Choosing moments to bound the energy of a C₁₂H₁₂ non-Kekulé diradical with one heptagon in the Pariser–Parr–Pople model

The molecule is C₁₂H₁₂, with the SMILES [CH2]C1=CC(=C)C=C([CH2])C(=C)C1=C. Its 12 carbons, numbered in that order, have one π orbital each, and the 12 bonds are 1–2–3–4–5, 6–7–8, 9–10, 11–12, 2–11, 4–6, 7–9 and 9–11. The Hamiltonian is H = −t Σ hᵢⱼ + U Σ nᵢ↑nᵢ↓ + Σ Vᵢⱼ(nᵢ − 1)(nⱼ − 1), where hᵢⱼ = Σσ (c†ᵢσ cⱼσ + h.c.) hops along a bond. Here t = 2.4 eV and U = 11.13 eV. The geometry is idealized as flat, with bonds of 1.4 Å, regular rings and radial bonds from the rings. The last sum has each pair of atoms once. At r Å apart, Vᵢⱼ is the Mataga–Nishimoto form U/(1 + Ur/14.4) rounded to 0.01 eV, which at the shortest distances gives 5.35 eV at 1.40 Å, 3.93 eV at 2.37 Å and 3.77 eV at 2.523 Å.

E₀ is the lowest energy of this finite lattice model with 12 π electrons. Which of 11 families of constraints raise a lower bound on it most cheaply?

Bounds are rounded outwards (lower ones down, upper ones up), and in the table of candidates, shares between 1.5% and 2% are rounded down. Unless stated otherwise, gaps and percentages come from the printed numbers.

The Hückel levels are −5.587, −4.066, −4.020, −1.895, −1.294, 0 (twice), 1.204, 2.400, 2.957, 4.987 and 5.314 eV, so 12 free electrons leave an open shell, with two in the two orbitals at 0 eV, at a total of −33.72 eV. With the interaction, the best determinant found, with Sᶻ = 1, gives E₀ ≤ −18.0959 eV, and a Lanczos vector of spin 1 over 853,776 determinants gives E₀ ≤ −20.4531 eV. Their difference, 2.3572 eV, serves as the correlation energy.

A ground state makes the matrix ⟨A†B⟩ positive semidefinite for A, B in any list of operators, and has ⟨A†(Σnᵢ − 12)⟩ = 0, so the least ⟨H⟩ under these conditions is a lower bound. The first list has 1, cᵢσ, nᵢ, nᵢ↑nᵢ↓, cᵢ↑cᵢ↓, the spins Sᵢ and their adjoints. Averaging over spin rotations and the symmetry (1↔8, 2↔7, 3↔6, 9↔11, 10↔12) leaves 261 unknown moments, and the bound is −33.7244 eV. No state has the optimal moments found. They make atom 9 empty, single and double with probabilities p₀ = 0.000, p₁ = 1.000 and p₂ = 0.000, for which Cauchy–Schwarz limits √(⟨h₇₉⟩² + ⟨h₉,₁₀⟩² + ⟨h₉,₁₁⟩²) to √(8p₁)(√p₀ + √p₂) = 0.00, yet they have √(0.729² + 1.685² + 0.771²) = 1.99.

At atom 2 the equations of motion are
  [c₂↑, H] = −2.4c₁↑ − 2.4c₃↑ − 2.4c₁₁↑ + 11.13n₂↓c₂↑ + φc₂↑,
  [n₂↓c₂↑, H] = 11.13n₂↓c₂↑ + φn₂↓c₂↑ − 2.4(n₂↓c₁↑ − S⁻₂c₁↓ + c†₁↓c₂↑c₂↓) − 2.4(n₂↓c₃↑ − S⁻₂c₃↓ + c†₃↓c₂↑c₂↓) − 2.4(n₂↓c₁₁↑ − S⁻₂c₁₁↓ + c†₁₁↓c₂↑c₂↓),
where φ = 5.35(n₁ − 1) + 5.35(n₃ − 1) + 5.35(n₁₁ − 1) + 3.93(n₁₂ − 1) + … is the potential of the other atoms.
They suggest some of these 11 candidates, each taken together with adjoints, spin-rotated images and i ↔ j:
- Hubbard operators: nᵢ↓cᵢ↑ on the 12 atoms
- bond hops: c†ᵢσ cⱼσ′ on the 12 bonds
- bond pairs: cᵢσ cⱼσ′ on the 12 bonds
- spin-dressed electrons: Sᶻᵢcⱼ↑ + S⁻ᵢcⱼ↓ on the 12 bonds
- pair-dressed holes: c†ⱼ↓cᵢ↑cᵢ↓ on the 12 bonds
- electron triples: cᵢ↑cᵢ↓cⱼ↑ on the 12 bonds
- exchange operators: Sᵢ·Sⱼ on the 12 bonds
- distant hops: c†ᵢσ cₖσ′ on the 17 pairs i, k two bonds apart
- distant pairs: cᵢσ cₖσ′ on the 17 pairs i, k two bonds apart
- two-site density matrices: ρ ⪰ 0 on the 12 bonds
- three-site density matrices: ρ ⪰ 0 on the 17 connected triples

Each round tries every candidate left. The table gives the share of the remaining gap that it closes, and in brackets the moments that it adds. Of those that close at least 2% and a third of the round's largest share, the best per added moment is kept. A row ends when its family is kept. We stop after six rounds. Figures for sets whose bounds aren't printed use unrounded values.

candidate | round 1 | round 2 | round 3 | round 4 | round 5 | round 6
Hubbard operators | 72% (103) | 60% (83)
bond hops | 79% (329) | 71% (316) | 40% (316)
bond pairs | 43% (145) | 19% (132) | 0% (132) | 5% (114) | 11% (114)
spin-dressed electrons | 0% (269) | 42% (249) | 38% (369) | 50% (343)
pair-dressed holes | 43% (254) | 19% (241) | 6% (361) | 7% (343) | 13% (547) | 5% (530)
electron triples | 0% (177) | 3% (163) | 0% (163) | 9% (154) | 1.7% (145) | 0% (128)
exchange operators | 0% (158) | 0% (158) | 0% (158) | <0.1% (225) | <0.1% (208) | 0.2% (208)
distant hops | <0.1% (528) | 5% (528) | <0.1% (511) | 33% (787) | 24% (738) | 29% (699)
distant pairs | <0.1% (247) | 4% (247) | 0% (230) | 0% (199) | 6% (199) | 13% (350)
two-site density matrices | 32% (20)
three-site density matrices | 58% (632) | 39% (612) | 21% (586) | 17% (508) | 26% (439) | 18% (422)

round | added | moments | largest block | seconds for the kept set | E₀ ≥ | gap/correlation energy
1 | two-site density matrices | 281 | 14 | 0.2 | −29.4873 | 383%
2 | Hubbard operators | 364 | 14 | 0.2 | −24.0906 | 154%
3 | bond hops | 680 | 27 | 0.8 | −22.6187 | 92%
4 | spin-dressed electrons | 1023 | 27 | 1.6 | −21.5387 | 46%
5 | bond pairs | 1137 | 27 | 1.7 | −21.4246 | 41%
6 | three-site density matrices | 1559 | 27 | 3.4 | −21.2469 | 34%

The spin-dressed electrons work together with the two-site density matrices: they raise the bound by under 0.001 eV in round 1, but by 3.811 eV in round 2. Once the Hubbard operators are in, the gain from bond hops falls from 6.409 eV to 1.4719 eV. Leaving one family out of the final set multiplies its gap by 1.00 (two-site density matrices), 1.11 (Hubbard operators), 2.0 (bond hops), 2.2 (spin-dressed electrons), 1.01 (bond pairs) and 1.22 (three-site density matrices).

Here are some uncertified moments of the optima found, beside the symmetry-averaged trial state's. Spin correlations are left out where the energy needn't fix them yet.

moment | round 1 | round 2 | round 6 | trial state
⟨n₁⟩ | 1.005 | 1.000 | 1.000 | 1.001
⟨n₂⟩ | 0.997 | 1.000 | 0.999 | 1.000
⟨n₃⟩ | 0.999 | 0.998 | 0.999 | 0.999
⟨n₄⟩ | 0.999 | 1.001 | 1.000 | 1.000
⟨n₅⟩ | 1.001 | 1.000 | 1.001 | 1.001
⟨n₁↑n₁↓⟩ | 0.056 | 0.080 | 0.094 | 0.102
⟨n₂↑n₂↓⟩ | 0.054 | 0.166 | 0.165 | 0.167
⟨n₃↑n₃↓⟩ | 0.047 | 0.111 | 0.124 | 0.124
⟨n₄↑n₄↓⟩ | 0.058 | 0.169 | 0.166 | 0.171
⟨n₅↑n₅↓⟩ | 0.048 | 0.065 | 0.084 | 0.088
⟨h₁₂⟩ | 1.215 | 1.274 | 1.218 | 1.299
⟨h₂₃⟩ | 1.157 | 1.066 | 1.037 | 0.974
⟨h₂,₁₁⟩ | 0.965 | 0.777 | 0.754 | 0.651
⟨h₃₄⟩ | 1.091 | 1.003 | 0.969 | 0.925
⟨h₄₅⟩ | 1.159 | 1.173 | 1.114 | 1.163
⟨S₁·S₂⟩ | – | – | −0.316 | −0.350
⟨S₂·S₃⟩ | – | – | −0.230 | −0.205
⟨S₂·S₁₁⟩ | – | – | −0.109 | −0.080
⟨S₃·S₄⟩ | – | – | −0.205 | −0.187

The mean occupations per one-electron orbital, each rounded on its own, are:

level | round 1 | round 2 | round 6 | trial state
−5.587 | 1.974 | 1.978 | 1.942 | 1.938
−4.066 | 1.971 | 1.957 | 1.921 | 1.905
−4.020 | 1.988 | 1.958 | 1.919 | 1.903
−1.895 | 1.991 | 1.825 | 1.818 | 1.790
−1.294 | 1.958 | 1.718 | 1.752 | 1.768
0.000 | 1.005 | 1.001 | 1.000 | 1.000
1.204 | 0.048 | 0.312 | 0.270 | 0.252
2.400 | 0.016 | 0.113 | 0.134 | 0.159
2.957 | 0.006 | 0.084 | 0.120 | 0.145
4.987 | 0.006 | 0.029 | 0.068 | 0.071
5.314 | 0.031 | 0.025 | 0.057 | 0.068

With the multipliers checked in interval arithmetic, the families kept give −21.2469 ≤ E₀ ≤ −20.4531 eV. For the plain Hubbard model on the same graph, in units of t, here is the bracket with the first list and Hubbard operators, and the share of it that one more family closes.

model | Hubbard, U = 1t | Hubbard, U = 2t | Hubbard, U = 4t
E₀ ≤ | −11.498 | −9.421 | −6.516
E₀ ≥ | −11.840 | −10.129 | −7.718
bond hops | 0% | <0.1% | 2%
bond pairs | 0% | 0% | 0%
spin-dressed electrons | 62% | 60% | 58%
pair-dressed holes | 10% | 8% | 7%
electron triples | 0% | 0% | 0%
exchange operators | 0% | 0% | 0%
distant hops | 0% | 0% | 0%
distant pairs | 0% | 0% | 0%
two-site density matrices | 0% | 0% | 0%
three-site density matrices | 16% | 15% | 18%